The terms of spin 3/2 of g⁹ with Coulomb repulsion on a sphere: a test of Hund's first rule by pair counting

Nine electrons occupy the 18 states of one l = 4 shell, without spin–orbit coupling. With n_λ the number of pairs of orbital angular momentum λ,
H = 100 n₀ + 17 n₁ + 20 n₂ − 7 n₃ − n₄ − 17 n₅ − 6 n₆ − 18 n₇ + 20 n₈,
scaled and rounded from Coulomb repulsion on a sphere's surface, less its monopole part. Bound E, the lowest of the 396 terms of spin 3/2, and compare it with the term that Hund's rules pick.

Bounds are rounded outwards (lower ones down, upper ones up), and the certificate's collected terms down. Gaps and percentages come from the printed numbers.

Hund's term ¹⁰S occurs once and contains the determinant with m = 4, …, −4 up. That has n₁ = 3, n₃ = 7, n₅ = 11 and n₇ = 15, so E(¹⁰S) = −455. Likewise m = 4, 3, 2, 1, 0, −1 up and m = 4, 3, 2 down is a ⁴X state with n₁ = 23/20, n₂ ≈ 0.419, n₃ = 173/55, n₄ ≈ 1.43, n₅ = 373/52, n₆ ≈ 3.10, n₇ ≈ 14.03 and n₈ ≈ 5.55, so, from the unrounded numbers, E ≤ −277.5.

Minimizing ⟨H⟩ over mean n_λ ≥ 0, under conditions that every state obeys, bounds E from below. Of the 36 pairs, spin 3/2 makes Y = n₁ + n₃ + n₅ + n₇ = S(S + 1)/2 + 3·9·7/8 = 51/2 triplets. So E ≥ −522.0, at n₆ = 21/2 and n₇ = 51/2. The squares of the charge and spin multipoles of rank k ≤ 8 can't be negative: G_k = 9 + 2 Σ R_k n_λ ≥ 0 and G′_k = 27 + 2 (Σ_(λ odd) − 3 Σ_(λ even)) R_k n_λ ≥ 0, with the 6j symbol R_k = 9(−1)^λ{4 4 λ; 4 4 k}. With v particles unpaired (the seniority), the quasi-spin Casimir gives n₀ = (9 − v)(11 − v)/36. The levels divide into 8 with v = 3, 70 with v = 5, 188 with v = 7 and 130 with v = 9, so n₀ ≤ 4/3.

Each step imposes the violated condition that raises the bound most. Only the closest runners-up are named, and bounds come from the unrounded minima.
1. G₂ = 9 + (1540 n₀ + 1309 n₁ + 883 n₂ + 334 n₃ − 230 n₄ − 665 n₅ − 791 n₆ − 392 n₇ + 784 n₈)/770 is −14.8 there. Imposing G₂ ≥ 0 gives E ≥ −386.5, at n₃ ≈ 7.55, n₄ = 21/2 and n₇ ≈ 17.95. In its place, G₃ (which was −20) would give −509.8, G′₄ (which was −16) would give −510.6 and G′₅ (which was −8.8) would give −511.7.
2. G₄ = 9 + (2002 n₀ + 1001 n₁ − 299 n₂ − 949 n₃ − 467 n₄ + 581 n₅ + 721 n₆ − 784 n₇ + 196 n₈)/1001 is −17.1 there. Imposing G₄ ≥ 0 gives E ≥ −326.1, at n₃ = 574/33, n₅ = 359/78, n₆ = 21/2 and n₇ ≈ 3.50. In its place, G′₃ (which was −17) would give −374.2 and G′₇ (which was −5.7) would give −377.9.
3. G′₄ = 27 − (6006 n₀ − 1001 n₁ − 897 n₂ + 949 n₃ − 1401 n₄ − 581 n₅ + 2163 n₆ + 784 n₇ + 588 n₈)/1001 is −12 there. Imposing G′₄ ≥ 0 gives E ≥ −324.4, at n₃ ≈ 16.19, n₄ ≈ 2.58, n₅ ≈ 6.70, n₆ = 784/99 and n₇ ≈ 2.61. In its place, G₁ (which was −14) would give −324.6.
4. G₁ = 9 − (20 n₀ + 19 n₁ + 17 n₂ + 14 n₃ + 10 n₄ + 5 n₅ − n₆ − 8 n₇ − 16 n₈)/10 is −16.7 there. Imposing G₁ ≥ 0 gives E ≥ −322.5, at n₁ = 209/75, n₃ ≈ 7.91, n₄ ≈ 2.58, n₅ ≈ 2.06, n₆ = 784/99 and n₇ ≈ 12.74. In its place, G₇ (which was −7.1) would give −323.3.
5. G₃ = 9 − (770 n₀ + 539 n₁ + 167 n₂ − 191 n₃ − 365 n₄ − 245 n₅ + 119 n₆ + 392 n₇ − 196 n₈)/385 is −2.64 there. Imposing G₃ ≥ 0 gives E ≥ −321.6, at n₁ ≈ 2.24, n₃ ≈ 8.57, n₄ ≈ 2.36, n₅ ≈ 2.85, n₆ ≈ 7.64, n₇ ≈ 11.84 and n₈ ≈ 0.502.
Now all 17 hold. For a certificate, subtract the conditions with rounded multipliers, collect terms, and give all 36 pairs the lowest coefficient:
H ≥ H − 13.13 G₂ − 4.116 G₄ − 0.1374 G′₄ − 0.5405 G₁ − 0.3373 G₃ + 12.94 (Y − 51/2)
≥ −496.794 + 68.088 n₀ + 4.864 n₁ + 7.114 n₂ + 4.866 n₃ + 4.870 n₄ + 4.866 n₅ + 4.870 n₆ + 4.866 n₇ + 4.869 n₈
≥ −496.794 + 36·4.864 ≥ −321.7. The unrounded certificate, which isn't printed, proves the stronger −321.6.

The best S = 3/2 vector in 500 determinants, with n_λ ≈ 0.05, 2.46, 0.67, 5.53, 2.50, 6.68, 5.16, 10.84, 2.12, gives E ≤ −278.7. Its excess of 43.0 over −321.7 comes from the certificate's terms (multiplier times value in the unrounded state), led by 4.116·4.45 for G₄ (43%), 13.13·1.26 for G₂ (38%), 63.224·0.0451 for n₀ (7%), 0.1374·11.0 for G′₄ (4%) and 2.25·0.671 for n₂ (4%). The linear program (3 ms) leaves a gap of 24% of 176.3, that vector's distance to ¹⁰S. For O cubic in the fermion operators, O†O + OO† ≥ 0 has no three-body part. These T1 and T2 conditions (0.1 s) raise the bound to −293.6 (gap 8.5%).
So 161.4 ≤ E − E(¹⁰S) ≤ 176.3, with the lower bound from the run with T1 and T2, whose own certificate isn't printed. The terms of spin 3/2 obey Hund's first rule, as is proved from step 1 on.

Lower and upper bounds on the lowest term of each spin, measured from ¹⁰S:
S | how many | linear program | + T1, T2 | at most
9/2 | 1 | 0.0 | 0.0 | 0.0
7/2 | 8 | 56.6 | 69.1 | 79.9
5/2 | 95 | 101.0 | 122.9 | 138.2
3/2 | 396 | 133.4 | 161.4 | 176.3
1/2 | 570 | 152.8 | 184.4 | 199.7
The ground state has S = 9/2, and a change of spin costs at least 69.1.